Cutting an open chain of 7 sites into fragments: lower bounds in the attractive Hubbard model

The seven sites have one orbital each, and the six bonds are 1–2–…–7. The Hamiltonian is H = −t Σ hᵢⱼ + U Σ nᵢ↑nᵢ↓, where hᵢⱼ = Σσ (c†ᵢσ cⱼσ + h.c.) hops along a bond. Here t = 1 and U = −4, so energies are in units of t.

We bound E₀, the lowest energy of this finite lattice model with five electrons, using interacting pieces of at most four sites.

Bounds are rounded outwards (lower ones down, upper ones up). Gaps and percentages come from the printed numbers.

From above, the best determinant found gives −11.475 and a Lanczos vector of spin 1/2 over 735 determinants gives E₀ ≤ −12.348, with a hopping energy of −6.01. For a lower bound, put xᵢ = nᵢ − 1 and qᵢ = xᵢ²/2. Since Σxᵢ = −2, the on-site terms equal −4Σqᵢ + 4, and any multiple μ(Σxᵢ + 2) can be subtracted. If H is cut into pieces, E₀ is at least the sum of their lowest eigenvalues, each taken over all electron numbers N and spins S (Anderson's bound).

Start with the bonds. Each term is shared equally among those of the six pieces that contain it. Here μ = −0.6, which leaves a constant of 5.2. Like pieces share a row.

piece | how many | N, S | energy ≥
−h₁₂ − 4q₁ − 2q₂ + 0.6x₁ + 0.3x₂ | 2 | 2, 0 | −4.068
−h₂₃ − 2(q₂ + q₃) + 0.3(x₂ + x₃) | 4 | 2, 0 | −3.237

So E₀ ≥ 5.2 − 2×4.068 − 4×3.237 = −15.884. The pieces' ground states disagree: ⟨q₂⟩ is 0.362 in {2, 3} but 0.408 in {1, 2} (the symmetry-averaged trial state has 0.355). Moving a little of a term to the piece where it contributes the higher energy raises the sum.

The next table tunes the shares, then adds a free-electron piece that spans the whole graph (its minimum is −Σ|one-electron levels|), and then lets overlapping pieces trade terms Sᵢ·Sⱼ, xᵢxⱼ and longer hops that cancel in the sum. Each entry has its own tuned μ. A piece that lies inside a larger one is dropped.

pieces | how many | sites in each | equal | tuned | free piece | trades | gap/hopping energy | seconds
bonds | 6 | 2 | −15.68 | −15.25 | −15.10 | −15.10 | 46% | 0.4
stars (a site and its neighbours) | 5 | 3 | −14.58 | −13.85 | −13.85 | −13.81 | 24% | 0.7
connected sets of four | 4 | 4 | −14.00 | −13.40 | −13.40 | −13.34 | 17% | 0.7

For the connected sets of four, the three steps remove 36%, 0% and 4% of the equal shares' gap.

Here is a whole certificate on the connected sets of four, with the shares from the column “tuned” rounded. Here μ = −0.4, which leaves a constant of 4.8. Copies are images under the symmetry (1↔7, 2↔6, 3↔5). A piece's slack is its mean in the symmetry-averaged trial state less its bound.

piece | copies | N, S | energy ≥ | slack
−h₁₂ − 0.8h₂₃ − 0.45h₃₄ − 4q₁ − 3.8q₂ − 2.9q₃ + 0.15q₄ + 0.4x₁ + 0.35x₂ + 0.25x₃ + 0.1x₄ | 2 | 3, 1/2 | −6.903 | 0.305
−0.2(h₂₃ + h₄₅) − 0.35h₃₄ − 0.2q₂ − 1.15q₃ − 2.15q₄ + 0.05q₅ + 0.05(x₂ + x₅) + 0.1(x₃ + x₄) | 2 | 2, 0 | −2.214 | 0.238

So E₀ ≥ 4.8 − 2×6.903 − 2×2.214 = −13.434. The slacks of all copies add up to 1.086, which is this certificate's gap, and 56% of that lies in the piece on {1, 2, 3, 4} and its image. The best entry in the table of all the cuts gives −13.34 ≤ E₀ ≤ −12.348.